Closed-walk bounds for the Γ-matrix Kitaev model on the simplex-decorated NbO net, K = (1, 1, 1)

Spins 3/2, each with five anticommuting Hermitian matrices Γ that square to 1, sit on the infinite NbO net with every site replaced by a fully connected group of sites, one for each of its bonds. Its 3D cell has twelve sites (A1 to A12), and A7(−1,−1,0) is A7 shifted by (−1,−1,0) cells. Each cell's 24 bonds form three symmetry classes:
class 1, K₁ = 1: A1–A3, A1–A4, A2–A3, A2–A4, A5–A6, A5–A8, A6–A7, A7–A8, A9–A10, A9–A12, A10–A11, A11–A12 (making squares)
class 2, K₂ = 1: A1–A2, A3–A4, A5–A7, A6–A8, A9–A11, A10–A12 (making dimers)
class 3, K₃ = 1: A1–A7(−1,−1,0), A2–A5, A3–A9, A4–A11(−1,0,−1), A6–A10(0,1,0), A8–A12(0,0,−1) (making dimers)
A site uses a different Γ for each of its bonds in H = Σ K ΓᵢΓⱼ. Bound the ground-state energy per site, e, without assuming a flux sector.

Bounds are rounded outwards (lower ones down, upper ones up). Gaps come from the printed bounds.

Kitaev's mapping turns H into free Majorana fermions with conserved bond signs uᵢⱼ = −uⱼᵢ = ±1. For the best signs, e = −⟨|ε|⟩/2, averaged over the eigenvalues ε of Mᵢⱼ = iKuᵢⱼ. Row sums show |ε| ≤ 4. The moments μₙ = ⟨εⁿ⟩ count closed walks, and odd loops cancel against their reverses. Let w₁, w₂ be the mean product of iu around these loops, from −1 (π flux) to 1:
w₁: A1–A2–A4–A3, six squares a cell
w₂: A1–A3–A2–A4, three squares a cell
With ΣK² = 4 at A1,
  μ₂ = 4
  μ₄ = 28 + 4w₁ + 2w₂
  μ₆ = 226 + 60w₁ + 30w₂
  μ₈ = 1954 + 712w₁ + 356w₂

Cauchy–Schwarz gives e ≥ −√μ₂/2 ≥ −1.0000. An even polynomial that touches t = |ε| from above at 3/2 and 5/2 uses more:
  17775 + 15244t² − 1328t⁴ + 64t⁶ − 30720t = (2t − 3)²(2t − 5)²(79 + 32t + 4t²) ≥ 0.
Averaging gives 30720⟨|ε|⟩ ≤ 56031 − 1472w₁ − 736w₂, which is at most 58239, at w₁ = −1 and w₂ = −1. So e ≥ −19413/20480 > −0.9480.

For a trial sector, take u = 1 along each bond as listed, but −1 on A2–A3, A1–A2, A5–A7, A10–A12 and A4–A11(−1,0,−1), repeated in every cell. Then w₁ = −1 and w₂ = −1, and this sector has μ₄ = 22 and μ₆ = 136. Hölder's inequality gives e ≤ −√(μ₂³/μ₄)/2 ≤ −0.8528, and polynomials under |ε| of degree 8, 12 and 32 give −0.9162, −0.9334 and −0.9400. An uncertified band sum is −0.9400.

Any even polynomial above |ε| on [0, 4] bounds e from below once every loop is given its worst flux. A linear program picks one of each degree, and Sturm's theorem checks it. An entry keeps the bound of an earlier polynomial, of the same or a lower degree, where that is higher. The last two columns describe the uncertified optimum, and like the gap they use the loop relations.
degree | loop types | e ≥ | with loop relations | relative gap to −0.9400 | touches at t | w₁, w₂
2 | 0 | −1.0000 | −1.0000 | 6.4% | 2.0 | –
4 | 2 | −0.9780 | −0.9780 | 4.0% | 1.9, 4.0 | −1, −1
6 | 2 | −0.9462 | −0.9462 | 0.66% | 1.2, 2.5 | −1, −1
8 | 2 | −0.9447 | −0.9447 | 0.50% | 1.2, 2.5, 4.0 | −1, −1
10 | 5 | −0.9410 | −0.9410 | 0.11% | 1.0, 2.0, 2.6 | −1, −1
12 | 6 | −0.9408 | −0.9408 | 0.085% | 1.0, 2.0, 2.6, 4.0 | −1, −1
14 | 24 | −0.9408 | −0.9403 | 0.032% | 0.9, 1.7, 2.3, 2.7 | −1, −1
The 168 loop relations at degree 14 are among the linear inequalities that follow when two loops' signs fix that of a third.

The best lower bound is the table's entry for degree 14 with loop relations, from a separate polynomial that isn't printed. So −0.9403 ≤ e ≤ −0.9400. At degree 14 with the loop relations, w₁ ≥ −0.98 would force e ≥ −0.9397, so over 99% of those squares have π flux; and w₂ ≥ −0.98 would force e ≥ −0.9397, so over 99% of those squares have π flux.